The hyperfine ground state of a manganese ion with 23 nuclei

A spin 5/2, S₁, has H = Σ A S₁·I (model values, MHz) with 1 × ⁵⁵Mn (I = 5/2, A = 50), 12 × ¹⁹F (I = 1/2, A = 24), 4 × ¹⁹F (I = 1/2, A = 12), 2 × ¹H (I = 1/2, A = 6) and 4 × ¹H (I = 1/2, A = −10). Bound the lowest energy E₀.

Bounds are rounded outwards (lower ones down, upper ones up), term by term in the sums for δ. Errors come from the printed bounds.

E₀ is at least the sum of the minima of H's parts, and for spins a ≤ b a dot product lies between −a(b+1) and ab. Nucleus by nucleus, E₀ ≥ −50×(5/2)×(5/2 + 1) − 12×24×(1/2)×(5/2 + 1) − 4×12×(1/2)×(5/2 + 1) − 2×6×(1/2)×(5/2 + 1) − 4×10×(5/2)×(1/2) = −1096.5.

Call the groups' total spins S₂ to S₆. A star of bonds has no sign problem, so by Perron–Frobenius the ground state has each at its largest size, K = 5/2 for S₂, 12×1/2 = 6 for S₃, 4×1/2 = 2 for S₄, 2×1/2 = 1 for S₅ and 4×1/2 = 2 for S₆. Lieb–Mattis gives its total spin, S = |5/2 + 6 + 2 + 1 − 2 − 5/2| = 7. The collinear state gives E₀ ≤ −(5/2)×(50×5/2 + 24×6 + 12×2 + 6×1 + 10×2) = −797.5, and group by group E₀ ≥ −50×(5/2)×(5/2 + 1) − 24×(5/2)×(6 + 1) − 12×2×(5/2 + 1) − 6×1×(5/2 + 1) − 10×(5/2)×2 = −1012.5.

Slice the couplings into nested layers, each with one coupling to a sum of spins S(…):
  26 S₁·S₂ ≥ −26×(5/2)×(5/2 + 1) = −227.5
  12 S₁·S(2,3) ≥ −12×(5/2)×(17/2 + 1) = −285
  6 S₁·S(2,3,4) ≥ −6×(5/2)×(21/2 + 1) = −172.5
  6 S₁·S(2,3,4,5) ≥ −6×(5/2)×(23/2 + 1) = −187.5
  −10 S₁·S₆ ≥ −10×(5/2)×2 = −50
So E₀ ≥ −922.5.

The negative couplings give at least −50, and the positive ones can be treated better. Split S₁ into 5 spins 1/2, and minimize each alone. For spin 1/2 and A > 0 the ground state has every group up and the central spin down, mixed with single flip-flops. Its energy is −ΣAK/2 − δ, where the secular equation reads δ = Σ A²K/(2ΣAK + 2δ − A). Here 2ΣAK = 598 and A²K = 50²×5/2 = 6250, 24²×6 = 3456, 12²×2 = 288, 6²×1 = 36. The right side falls with δ, so upper and lower bounds alternate, starting from half the largest A:
  δ ≤ 25 gives δ ≥ 6250/598 + 3456/624 + 288/636 + 36/642 ≥ 10.45 + 5.53 + 0.45 + 0.05 = 16.48
  δ ≥ 16.48 gives δ ≤ 6250/580.96 + 3456/606.96 + 288/618.96 + 36/624.96 ≤ 10.76 + 5.7 + 0.47 + 0.06 = 16.99
  δ ≤ 16.99 gives δ ≥ 6250/581.98 + 3456/607.98 + 288/619.98 + 36/625.98 ≥ 10.739 + 5.684 + 0.464 + 0.057 = 16.944
  δ ≥ 16.944 gives δ ≤ 6250/581.888 + 3456/607.888 + 288/619.888 + 36/625.888 ≤ 10.741 + 5.686 + 0.465 + 0.058 = 16.95
So E₀ ≥ −50 − 5×(598/4 + 16.95) = −882.25.

From above, couple spins of sizes a and b to c (a ⊗ b → c), step by step. In a coupled state Sᵢ acts as gᵢS(X) (projection theorem), with g = 1 at first. Joining X to Y adds the energy G times the product S(X)·S(Y), where G = Σ A gᵢgⱼ over the bonds between them:
  Align S(1,6) to 9/2: g = 4/9 for spin 2 and 5/9 for spin 5/2, inner bonds −10×5 = −50.
  Align S(2,3,4) to 21/2: g = 4/21 for spin 2, 5/21 for spin 5/2 and 4/7 for spin 6.
  S(1,6) with S(2,3,4), 9/2 ⊗ 21/2 → 6: product (42 − 24.75 − 120.75)/2 = −51.75, G = 50×(5/21)×(5/9) + 24×(5/9)×(4/7) + 12×(4/21)×(5/9) = 2930/189, energy −33695/42; g scales by (24.75 − 51.75)/42 = −9/14 and 23/14.
  S(1,2,3,4,6) with S₅, 6 ⊗ 1 → 7: product (56 − 42 − 2)/2 = 6, G = 6×(−5/14) = −15/7, energy −90/7.
So E₀ ≤ −50 − 33695/42 − 90/7 = −36335/42, with S = 7.

Diagonalizing 1190 states certifies −877.41 ≤ E₀ ≤ −877.40 MHz. Measured from the upper end, and relative to the 79.9 that it gains below the collinear state, the errors are 274% for nuclei, 169% for groups, 56% for layers, 6.1% for δ and 15% for the coupled state. At total Sᶻ = 7, ⟨Sᶻ⟩ ≈ −2.124 for S₁, 2.250 for S₂, 5.685 for S₃, 1.944 for S₄, 0.987 for S₅ and −1.742 for S₆.